Completing the square for a Coulomb-plus-cubic potential in four dimensions

(a) A particle in four dimensions has H = −∇² + V with V = r³/2 − 2/r (ħ²/2m = 1). E₀ is its lowest energy with angular momentum ℓ = 2. Bound E₀ from below by factorizing H, and from above by a trial state.
(b) As in (a), with V = r³/2 − 16/r.

Bounds are rounded outwards (lower ones down, upper ones up). Gaps, and the percentages by which bounds miss, come from the rounded numbers as printed.

(a) Writing ψ = r²Yf(r), with Y a spherical harmonic, makes f a radial function in 8 dimensions, with ∇²f = f″ + 7f′/r and weight r⁷.

For real W(r), integrating ‖f′ + Wf‖² by parts gives H = A†A + U, with A = d/dr + W and U = V + div W − W², where div W = W′ + 7W/r (it is enough to treat f that vanish near r = 0). As A†A ≥ 0, E₀ ≥ inf U, and a number lies under U if the difference can be written with no negative term.

With W = a, U = r³/2 − a² + (7a − 2)/r, and inf U is largest near a = 2.06. For W = 2,
  div W = 14/r and W² = 4
  U = r³/2 − 4 + 12/r
  r(U − 11/2) = r⁴/2 − 19r/2 + 12 = (1/2)(r² − 17/6)² + (17/6)(r − 57/34)² + 7/306 ≥ 0
so E₀ ≥ 11/2 = 5.5.

With W = br + a/r, U = r³/2 − b²r² + 8b − 2ab − 2/r + (6a − a²)/r², and inf U is largest near a = 0.0617 and b = 1.22. For W = 6r/5 + 1/(10r),
  div W = 48/5 + 3/(5r²) and W² = 36r²/25 + 6/25 + 1/(100r²)
  U = r³/2 − 36r²/25 + 234/25 − 2/r + 59/(100r²)
  r²(U − 20/3) = r⁵/2 − 36r⁴/25 + 202r²/75 − 2r + 59/100 = (r − 7/4)²[(r − 1/2)²(r/2 + 437/600) + 49r²/600 + 377r/2400] + 151r/38400 + 1243/38400 ≥ 0
so E₀ ≥ 20/3 > 6.666.

With W = kr + b + a/r, U = r³/2 − k²r² − 2bkr − 2ak − b² + 8k + (−2ab + 7b − 2)/r + (6a − a²)/r², and inf U is largest near a = 0.713, b = −0.980 and k = 1.59. For W = 19r/12 − 1 + 3/(4r),
  div W = 38/3 − 7/r + 9/(2r²) and W² = 361r²/144 − 19r/6 + 27/8 − 3/(2r) + 9/(16r²)
  U = r³/2 − 361r²/144 + 19r/6 + 223/24 − 15/(2r) + 63/(16r²)
  r²(U − 273/40) = r⁵/2 − 361r⁴/144 + 19r³/6 + 37r²/15 − 15r/2 + 63/16 = (r − 6/5)²[(r − 2)²(r/2 + 1969/3280) + (1369/14760)(r − 288/185)²] + (1/15)(r − 153/100)² ≥ 0
so E₀ ≥ 273/40 = 6.825.

Upper bound. The mean energy of any trial state is at least E₀. The state f = e^(−a²r²/2) has ⟨rⁿ⁺²⟩/⟨rⁿ⟩ = (n + 8)/(2a²) and ⟨r⟩ = 35√π/(32a), and kinetic energy 4a². So ⟨H⟩ = 4a² + 315√π/(128a³) − 5√π·a/8, which has a minimum near a = 1.13, and a = 9/8 gives E₀ ≤ 81/16 + 140√π/81 − 45√π/64 < 6.880.

So 6.825 ≤ E₀ ≤ 6.880, a gap of 1.1% of the kinetic energy (5.12). Numerically (uncertified) E₀ ≈ 6.8746. On the same scale the lower bounds 5.500, 6.666 and 6.825 miss it by 27%, 4.1% and 0.97%, and the upper by 0.11%. In the numerical state, and for the last W, ⟨A†A⟩ makes up 4% of E₀ − 273/40 and ⟨U − 273/40⟩ the other 96%.

(b) With W = a, U = r³/2 − a² + (7a − 16)/r, and inf U is largest near a = 2.81. For W = 3,
  div W = 21/r and W² = 9
  U = r³/2 − 9 + 5/r
  r(U + 61/15) = r⁴/2 − 74r/15 + 5 = (1/2)(r² − 11/6)² + (11/6)(r − 74/55)² + 13/19800 ≥ 0
so E₀ ≥ −61/15 > −4.067.

With W = br + a, U = r³/2 − b²r² − 2abr + 8b − a² + (7a − 16)/r, and inf U is largest near a = 2.29 and b = 0.475. For W = r/2 + 16/7,
  div W = 4 + 16/r and W² = r²/4 + 16r/7 + 256/49
  U = r³/2 − r²/4 − 16r/7 − 60/49
  U + 71/20 = r³/2 − r²/4 − 16r/7 + 2279/980 = (r − 7/5)²(r/2 + 497/460) + (8/115)(r − 121/70)² ≥ 0
so E₀ ≥ −71/20 = −3.55.

With W = kr + b + a/r, U = r³/2 − k²r² − 2bkr − 2ak − b² + 8k + (−2ab + 7b − 16)/r + (6a − a²)/r², and inf U is largest near a = 0.379, b = 1.37 and k = 0.971. For W = r + 13/10 + 13/(30r),
  div W = 8 + 91/(10r) + 13/(5r²) and W² = r² + 13r/5 + 767/300 + 169/(150r) + 169/(900r²)
  U = r³/2 − r² − 13r/5 + 1633/300 − 602/(75r) + 2171/(900r²)
  r²(U + 661/200) = r⁵/2 − r⁴ − 13r³/5 + 5249r²/600 − 602r/75 + 2171/900 = (r − 8/5)²[(1/2)r(r − 2/3)² + (19/15)(r − 491/570)² + 229/513000] + 559/112500 ≥ 0
so E₀ ≥ −661/200 = −3.305.

Upper bound. Take f = φ = r e^(−15r/4), so that f′/φ = 1/r − 15/4. Averaging over the normalized φ², ⟨rⁿ⁺¹⟩/⟨rⁿ⟩ = 2(n + 10)/15, so ⟨1/r²⟩ = 25/32, ⟨1/r⟩ = 5/6 and ⟨r³⟩ = 704/225. Then
  kinetic = ⟨225/16 − 15/(2r) + 1/r²⟩ = 225/16 − 25/4 + 25/32 = 275/32
  potential = ⟨r³/2 − 16/r⟩ = 352/225 − 40/3 = −2648/225
and E₀ ≤ 275/32 − 2648/225 = −22861/7200 < −3.175.

So −3.305 ≤ E₀ ≤ −3.175, a gap of 1.5% of the kinetic energy (8.92). Numerically (uncertified) E₀ ≈ −3.2277. On the same scale the lower bounds −4.067, −3.550 and −3.305 miss it by 9.4%, 3.6% and 0.87%, and the upper by 0.59%. In the numerical state, and for the last W, ⟨A†A⟩ makes up 5% of E₀ + 661/200 and ⟨U + 661/200⟩ the other 95%.